Two-electron density-matrix bounds for the butadiynyl radical (HCCCC), (9e, 8o)

The model geometry is planar Cs, with these bond lengths in Å: C1–C2 1.23; C2–C3 1.34; C3–C4 1.28; C1–H 1.07. Angles: C2–C1–H 180°, C1–C2–C3 180°, C4–C3–C2 168°. H is the Coulomb Hamiltonian of 9 electrons in the 8 natural orbitals of a ²A″ CASSCF/cc-pVDZ solution, with 8 inner orbitals (8 a′) kept full. This finite model is defined by its integrals in double precision, and its lower bounds say nothing about the continuum.

Orbitals (Cs labels; main atomic weights):
1 (a′): in-plane π(C3–C4); C3 2p 59%, C4 2p 34%
2 (a′): σ(C1–C2); C1/C2 2p 58%, C2 2s 21%
3 (a′): in-plane π(C1–C2); C1 2p 53%, C2 2p 44%
4 (a″): π(C1–C2, C2–C3); C2 2p 50%, C1 2p 34%
5 (a″): π(C3–C4); C3 2p 46%, C4 2p 34%
6 (a′): in-plane π*(C1–C2); C1 2p 47%, C2 2p 47%
7 (a″): π*(C1–C2); C1 2p 48%, C2 2p 44%
8 (a′): σ*(C1–C2); C2 2s 38%, C1 2s 35%

The determinant Φ with occupations |22221000⟩ and unpaired spins up lies at −151.8243 hartree. E is H's lowest doublet eigenvalue, in millihartree (mEh) from there, and −E will be called the correlation energy. How closely does each positivity condition bound E, and what does it forbid?

Energy bounds are rounded outwards (lower ones down, upper ones up). The gaps and percentages that follow come from the printed numbers, and are rounded down where marked ≥.

⟨H⟩ is linear in the one- and two-electron density matrices (the moments), so its minimum under conditions that every state obeys is a lower bound, here certified in interval arithmetic. The minimizing moments are called the optimum. With annihilators a, occupations n = a†a and their total N, ⟨B†B⟩ ≥ 0 for any linear combination B of monomials aa (D), a†a† (Q) or a†a (G). For aaa (T1) or a†aa (T2), the three-electron terms cancel in ⟨B†B + BB†⟩ ≥ 0. With S_z = S = 1/2, the sum rules are ⟨X(N↑ − 5)⟩ = ⟨X(N↓ − 4)⟩ = ⟨XS₊⟩ = 0 for X = 1 or a†a. They fix 10 ↑↑, 20 ↑↓ and 6 ↓↓ electron pairs, and 3, 12 and 6 hole pairs. The 1,524 distinct moments fill blocks of these sizes.
operators | A′ | A″
D, Q, ΔS_z = 0 | 34 | 30
D, Q, ΔS_z = ±1 | 13 | 15
G, ΔS_z = 0 | 68 | 60
G, ΔS_z = ±1 | 34 | 30
T1, ΔS_z = ±1/2 | 110 | 114
T1, ΔS_z = ±3/2 | 25 | 31
T2, ΔS_z = ±1/2 | 370 | 366
T2, ΔS_z = ±3/2 | 110 | 114

H couples Φ by V = 138 mEh to a function with occupations |22021200⟩ that lies Δ = 773 above it, so those two alone reach about Δ/2 − √(V² + Δ²/4) = −24. Full CI (1,170 ²A″ functions) gives a state Ψ with the leading weights |22221000⟩ 0.918, |22021200⟩ 0.016, |22111110⟩ 0.014, |22201020⟩ 0.011, |22211010⟩ 0.011, |21121101⟩ 0.0062 and occupations 1.995, 1.982, 1.937, 1.933, 1.003, 0.068, 0.063, 0.019. Another doublet lies only about 2.6 mEh higher, so an optimum may resemble a mixture of states more than Ψ. Ψ proves E ≤ −109.236 and is numerically exact, so a lower bound's gap to that is its own slack. Among cheaper upper bounds, CISD (139 functions) gives −102.0, CISDT (491 functions) gives −103.4 and CISDTQ (915 functions) gives −109.131, with excitations counted by orbital occupations.

In the ladder, Pauli caps each spin orbital at one electron. An eigenvalue is the least value of a condition's mean square over B with coefficients of norm 1, and the last column has those below −10⁻⁵ of the next two conditions, at each optimum.
conditions | E ≥ | gap | gap over −E | seconds | eigenvalues
D | −6203 | 6093.764 | 5579% | 2.1 | Q −3.5, G −16
D+Pauli | −3904 | 3794.764 | 3474% | 1.3 | Q −1.0, G −6.1
DQ | −611 | 501.764 | 459% | 1.7 | G −1.1, T1 −0.31
DG | −132.2 | 22.964 | 21% | 2.6 | Q −0.069, T1 −0.070
DQG | −122.78 | 13.544 | 12% | 3.5 | T1 −0.020, T2 −0.025
DQG+T1 | −115.98 | 6.744 | 6.2% | 5.8 | T2 −0.0048
DQG+T2 | −110.148 | 0.912 | 0.83% | 37 | T1 −0.00002
DQG+T1+T2 | −110.148 | 0.912 | 0.83% | 38 | –

D alone lets orbital 2 [σ(C1–C2)] hold 4.44 electrons, and Pauli closes 38% of the D gap.

The D+Pauli optimum violates Q, for example on orbital 1 [in-plane π(C3–C4)]. For B = a†₁↑a†₁↓, B†B = (1−n₁↑)(1−n₁↓) = 1 − n₁↑ − n₁↓ + n₁↑n₁↓ has the rounded mean 0.000 in Ψ, but −0.988 in that optimum. In all, Q closes 87% of the D+Pauli gap. Imposing this inequality alone gives E ≥ −3516, or 12% of the gain from Q.

The DQ optimum violates G, for example on orbitals 6 [in-plane π*(C1–C2)] and 7 [π*(C1–C2)]. For B = a†₆↓a₇↓, B†B = (1−n₆↓)n₇↓ = n₇↓ − n₆↓n₇↓ has the mean 0.023 in Ψ, but −0.095 in that optimum. In all, G closes 97% of the DQ gap. Imposing this inequality alone gives E ≥ −608, or 0.6% of the gain from G. All of G on these 2 orbitals gives E ≥ −599, or 2.5% of that gain.

The DG optimum violates Q, for example on orbitals 1 [in-plane π(C3–C4)], 3 [in-plane π(C1–C2)], 4 [π(C1–C2, C2–C3)] and 5 [π(C3–C4)]. Take B₁ = a†₃↓a†₄↓ and B₂ = a†₁↓a†₅↓.
rounded mean of | Ψ | DG
B₁†B₁ = (1−n₃↓)(1−n₄↓) = 1 − n₃↓ − n₄↓ + n₃↓n₄↓ | 0.005 | 0.011
B₂†B₂ = (1−n₁↓)(1−n₅↓) = 1 − n₁↓ − n₅↓ + n₁↓n₅↓ | 0.001 | −0.004
B₁†B₂ = a₄↓a₃↓a†₁↓a†₅↓ = a†₁↓a†₅↓a₄↓a₃↓ | 0.000 | 0.053
The last column's −0.004 for B₂ is already impossible, and the cross term makes it worse. For B = B₁ − B₂, ⟨B†B⟩ = 0.011 − 0.004 − 2×0.053 = −0.099, against 0.006 in Ψ. In all, Q closes 41% of the DG gap. Imposing this 2×2 block alone gives E ≥ −131.2, or 11% of the gain from Q. All of Q on these 4 orbitals gives E ≥ −130.1, or 22% of that gain.

The DQG optimum violates T1, for example on orbitals 1 [in-plane π(C3–C4)], 3 [in-plane π(C1–C2)] and 6 [in-plane π*(C1–C2)]. For B = a₆↓a₃↓a₁↓ (braces are anticommutators), {B†, B} = n₁↓n₃↓n₆↓ + (1−n₁↓)(1−n₃↓)(1−n₆↓) = 1 − n₁↓ − n₃↓ − n₆↓ + n₁↓n₃↓ + n₁↓n₆↓ + n₃↓n₆↓ has the mean 0.002 in Ψ, but −0.019 in that optimum. In all, T1 closes 50% of the DQG gap. Imposing this inequality alone gives E ≥ −122.16, or 9.1% of the gain from T1. All of T1 on these 3 orbitals gives E ≥ −121.93, or 13% of that gain.

The DQG optimum violates T2, for example on orbitals 1 [in-plane π(C3–C4)], 3 [in-plane π(C1–C2)], 4 [π(C1–C2, C2–C3)], 6 [in-plane π*(C1–C2)] and 7 [π*(C1–C2)]. Take B₁ = a†₇↓a₆↓a₁↓ and B₂ = a†₄↓a₃↓a₁↓.
rounded mean of | Ψ | DQG
{B₁†, B₁} = n₁↓n₆↓(1−n₇↓) + (1−n₁↓)(1−n₆↓)n₇↓ = n₇↓ + n₁↓n₆↓ − n₁↓n₇↓ − n₆↓n₇↓ | 0.028 | 0.006
{B₂†, B₂} = n₁↓n₃↓(1−n₄↓) + (1−n₁↓)(1−n₃↓)n₄↓ | 0.034 | 0.004
{B₁†, B₂} = [n₁↓ + (1−n₁↓)]a†₄↓a†₆↓a₇↓a₃↓ = a†₄↓a†₆↓a₇↓a₃↓ | 0.020 | 0.016
In the last column the cross term's size exceeds the Cauchy–Schwarz limit √(0.006×0.004) = 0.005. For B = B₁ − B₂, ⟨B†B + BB†⟩ = 0.006 + 0.004 − 2×0.016 = −0.022, against 0.022 in Ψ. In all, T2 closes 93% of the DQG gap. Imposing this 2×2 block alone gives E ≥ −122.57, or 1.7% of the gain from T2. All of T2 on these 5 orbitals gives E ≥ −121.24, or 12% of that gain.

The DQG+T1 optimum violates T2, for example on orbitals 2 [σ(C1–C2)], 3 [in-plane π(C1–C2)], 4 [π(C1–C2, C2–C3)], 6 [in-plane π*(C1–C2)], 7 [π*(C1–C2)] and 8 [σ*(C1–C2)]. Take B₁ = a†₆↑a₈↓a₃↓, B₂ = a†₇↑a₈↓a₄↓ and B₃ = a†₈↑a₈↓a₂↓.
rounded mean of | Ψ | DQG+T1
{B₁†, B₁} = n₃↓(1−n₆↑)n₈↓ + (1−n₃↓)n₆↑(1−n₈↓) = n₆↑ − n₃↓n₆↑ + n₃↓n₈↓ − n₆↑n₈↓ | 0.02378 | 0.02939
{B₂†, B₂} = n₄↓(1−n₇↑)n₈↓ + (1−n₄↓)n₇↑(1−n₈↓) | 0.02782 | 0.02879
{B₃†, B₃} = n₂↓(1−n₈↑)n₈↓ + (1−n₂↓)n₈↑(1−n₈↓) | 0.00256 | 0.00190
{B₁†, B₂} = −[n₈↓ + (1−n₈↓)]a†₃↓a†₇↑a₆↑a₄↓ = −a†₃↓a†₇↑a₆↑a₄↓ | −0.00893 | −0.01116
{B₁†, B₃} = −[n₈↓ + (1−n₈↓)]a†₃↓a†₈↑a₆↑a₂↓ = −a†₃↓a†₈↑a₆↑a₂↓ | 0.00539 | 0.00692
{B₂†, B₃} = −[n₈↓ + (1−n₈↓)]a†₄↓a†₈↑a₇↑a₂↓ = −a†₄↓a†₈↑a₇↑a₂↓ | −0.00535 | −0.00650
For B = B₁ − B₂ − 5B₃, the last column gives ⟨B†B + BB†⟩ = 0.02939 + 0.02879 + 25×0.00190 + 2×0.01116 − 10×0.00692 − 10×0.00650 = −0.00620, against 0.02606 in Ψ. In all, T2 closes 86% of the DQG+T1 gap. Imposing this 3×3 block alone gives E ≥ −115.96, or 0.3% of the gain from T2. All of T2 on these 6 orbitals gives E ≥ −115.70, or 4.8% of that gain.

The optima's moments, here and above, are uncertified. In this selection, n with no arrow counts both spins, and S is an orbital's spin.
rounded mean of | Ψ | DQG+T1+T2 | DQG+T1 | DQG | DQ
n₁ | 1.995 | 1.979 | 1.803 | 1.698 | 1.557
n₂ | 1.982 | 1.982 | 1.980 | 1.979 | 1.758
n₃ | 1.937 | 1.930 | 1.861 | 1.807 | 1.665
n₄ | 1.933 | 1.932 | 1.931 | 1.931 | 1.752
n₅ | 1.003 | 1.023 | 1.256 | 1.407 | 1.454
n₆ | 0.068 | 0.070 | 0.075 | 0.078 | 0.290
n₇ | 0.063 | 0.065 | 0.073 | 0.078 | 0.282
n₈ | 0.019 | 0.019 | 0.020 | 0.022 | 0.242
a†₆↑a†₆↓a₃↓a₃↑ | −0.127 | −0.128 | −0.126 | −0.121 | −0.370
a†₇↑a†₇↓a₄↓a₄↑ | −0.105 | −0.106 | −0.110 | −0.110 | −0.317
a†₈↑a†₈↓a₂↓a₂↑ | −0.046 | −0.046 | −0.050 | −0.051 | −0.185
S₃·S₆ | −0.015 | −0.014 | −0.014 | −0.014 | 0.005
S₄·S₇ | −0.008 | −0.008 | −0.009 | −0.008 | 0.006

So −110.148 ≤ E ≤ −109.236. CISD provably holds at least 102.0/122.78 ≥ 83.0% of the correlation energy by DQG, and 102.0/110.148 ≥ 92.6% by DQG+T1+T2.